The order of the levels of a linear potential with an exponential centre

In the continuum in three dimensions, H = −∇² + V(r) (ħ = 1, mass ½), with V(r) = r − 2e^(−r). A level's label starts with its number of radial nodes plus one. In what order do the lowest levels come, and how short a proof does each step have?

Bounds are rounded outwards (lower ones down, upper ones up), and each staircase's heights away from the curve that it bounds, sometimes with an extra margin. Gaps between levels come from the printed numbers.

At a fixed energy ε, the reduced radial function obeys w″ = Qw, with Q = ℓ(ℓ + 1)/r² + (V − ε). By Sturm's theorem its zeros count the sector's levels below ε, and raising Q can only remove zeros. So a staircase above Q can prove that one level is below ε, and a staircase below Q that the next is above. The table lists consecutive levels from a validated integration, with the running number of states, not counting spin. It then gives the uncertified kinetic energy, the gap to the next level, between the middles of their intervals and relative to the lower one's kinetic energy, a separating ε, and the fewest steps found for the two staircases, with at most 60 each and round radii.

level | E between | states | ⟨T⟩ | gap | ε | steps
1s | 1.776 and 1.777 | 1 | 1.00 | 129% | 2.4 | 5 + 2
1p | 3.064 and 3.065 | 4 | 1.30 | 57% | 3.4 | 10 + 8
2s | 3.801 and 3.802 | 5 | 1.49 | 19% | 4 | 16 + 22
1d | 4.079 and 4.080 | 10 | 1.55 | 40% | 4.3 | 12 + 7
2p | 4.693 and 4.694 | 13 | 1.74 | 15% | 4.87 | 24 + 19
1f | 4.950 and 4.951 | 20 | 1.78 | 21% | 5.1 | 15 + 16
3s | 5.321 and 5.322 | 21 | 1.92 | 9.5% | 5.41 | 45 + 35
2d | 5.503 and 5.504 | 26 | 1.96 | 12% | 5.66 | 25 + 19
1g | 5.732 and 5.733 | 35 | 2.00 | – | – | –

Three of these pairs of staircases are written out below. On a step of height ±k², let a be k times its length. Then y = w′/w becomes k(y + k tanh a)/(k + y tanh a) for +k², and k(y − k tan a)/(k + y tan a) for −k². w starts at zero, and the last step adds a zero if it's entered with y < −k. A wall is an infinitely high step, which starts w at zero or ends the count. Each row gives the radius where a step ends, its height (proved in interval arithmetic), a, the new y and the zeros so far. The proof itself uses unrounded a and y.

For 1p < 3.4, Q = 2/r² − 3.4 + r − 2e^(−r), and a staircase above Q must give at least one zero:
r | height | a | y | zeros
0.295 | wall | – | ∞ | 0
0.55 | 18.39 | 1.094 | 5.373 | 0
0.79 | 2.61 | 0.3877 | 2.679 | 0
1.05 | −0.31 | 0.1448 | 1.527 | 0
1.9 | −1.23 | 0.9427 | −0.0001522 | 0
2.3 | −0.92 | 0.3837 | −0.3874 | 0
2.75 | −0.51 | 0.3214 | −0.7629 | 0
3.4 | 0.11 | 0.2156 | −1.353 | 0
4.9 | 1.57 | 1.879 | 5.105 | 1
∞ | wall | – | – | 1

For 2s > 3.4, Q = −3.4 + r − 2e^(−r), and a staircase below Q must give at most one zero:
r | height | a | y | zeros
0.44 | −5.41 | 1.023 | 1.418 | 0
0.81 | −4.25 | 0.7628 | −0.3335 | 0
1.9 | −3.48 | 2.033 | 2.508 | 1
2.45 | −1.8 | 0.7379 | 0.4772 | 1
2.9 | −1.13 | 0.4784 | −0.06001 | 1
3.4 | −0.62 | 0.3937 | −0.3997 | 1
4.2 | −0.07 | 0.2117 | −0.6761 | 1
∞ | 0.76 | – | k ≈ 0.8718 | 1

For 1d < 4.3, Q = 6/r² − 4.3 + r − 2e^(−r), and a staircase above Q must give at least one zero:
r | height | a | y | zeros
0.61 | wall | – | ∞ | 0
0.97 | 11.35 | 1.213 | 4.023 | 0
1.25 | 2.29 | 0.4237 | 2.243 | 0
1.5 | 0.22 | 0.1173 | 1.475 | 0
1.8 | −0.57 | 0.2265 | 0.8969 | 0
2.6 | −0.96 | 0.7838 | −0.04175 | 0
2.95 | −0.76 | 0.3051 | −0.3212 | 0
3.3 | −0.52 | 0.2524 | −0.5729 | 0
3.7 | −0.21 | 0.1833 | −0.8564 | 0
4.3 | 0.3 | 0.3286 | −1.355 | 0
5.7 | 1.58 | 1.760 | 10.83 | 1
∞ | wall | – | – | 1

For 2p > 4.3, Q = 2/r² − 4.3 + r − 2e^(−r), and a staircase below Q must give at most one zero:
r | height | a | y | zeros
0.59 | 0.92 | 0.5659 | 1.872 | 0
2.65 | −2.38 | 3.178 | 1.739 | 1
3.2 | −1.51 | 0.6759 | 0.3531 | 1
3.7 | −0.99 | 0.4975 | −0.1570 | 1
4.2 | −0.51 | 0.3571 | −0.4613 | 1
4.9 | −0.02 | 0.09899 | −0.7031 | 1
∞ | 0.66 | – | k ≈ 0.8124 | 1

For 1f < 5.1, Q = 12/r² − 5.1 + r − 2e^(−r), and a staircase above Q must give at least one zero:
r | height | a | y | zeros
0.93 | wall | – | ∞ | 0
1.35 | 8.916 | 1.254 | 3.515 | 0
1.65 | 2.316 | 0.4566 | 2.096 | 0
1.9 | 0.574 | 0.1894 | 1.475 | 0
2.15 | −0.175 | 0.1046 | 1.044 | 0
2.45 | −0.586 | 0.2297 | 0.6561 | 0
3.2 | −0.809 | 0.6746 | −0.03994 | 0
3.5 | −0.68 | 0.2474 | −0.2513 | 0
3.8 | −0.513 | 0.2149 | −0.4414 | 0
4.1 | −0.319 | 0.1694 | −0.6211 | 0
4.5 | −0.029 | 0.06812 | −0.8422 | 0
4.9 | 0.285 | 0.2135 | −1.092 | 0
5.6 | 0.876 | 0.6552 | −1.686 | 0
7.4 | 2.518 | 2.856 | 1.975 | 1
∞ | wall | – | – | 1

For 3s > 5.1, Q = −5.1 + r − 2e^(−r), and a staircase below Q must give at most two zeros:
r | height | a | y | zeros
0.31 | −7.11 | 0.8266 | 2.455 | 0
0.53 | −6.26 | 0.5504 | 0.5741 | 0
0.77 | −5.75 | 0.5755 | −0.8496 | 0
1.55 | −5.26 | 1.789 | 3.555 | 1
1.9 | −3.98 | 0.6982 | 0.7537 | 1
2.25 | −3.5 | 0.6548 | −0.5214 | 1
3.3 | −3.07 | 1.840 | 2.806 | 2
3.7 | −1.88 | 0.5485 | 0.8746 | 2
4 | −1.45 | 0.3612 | 0.3293 | 2
4.3 | −1.14 | 0.3203 | −0.02259 | 2
4.5 | −0.83 | 0.1822 | −0.1913 | 2
4.8 | −0.63 | 0.2381 | −0.4078 | 2
5.1 | −0.32 | 0.1697 | −0.5759 | 2
5.5 | −0.02 | 0.05657 | −0.7590 | 2
6.1 | 0.39 | 0.3747 | −0.9479 | 2
∞ | 0.99 | – | k ≈ 0.9950 | 2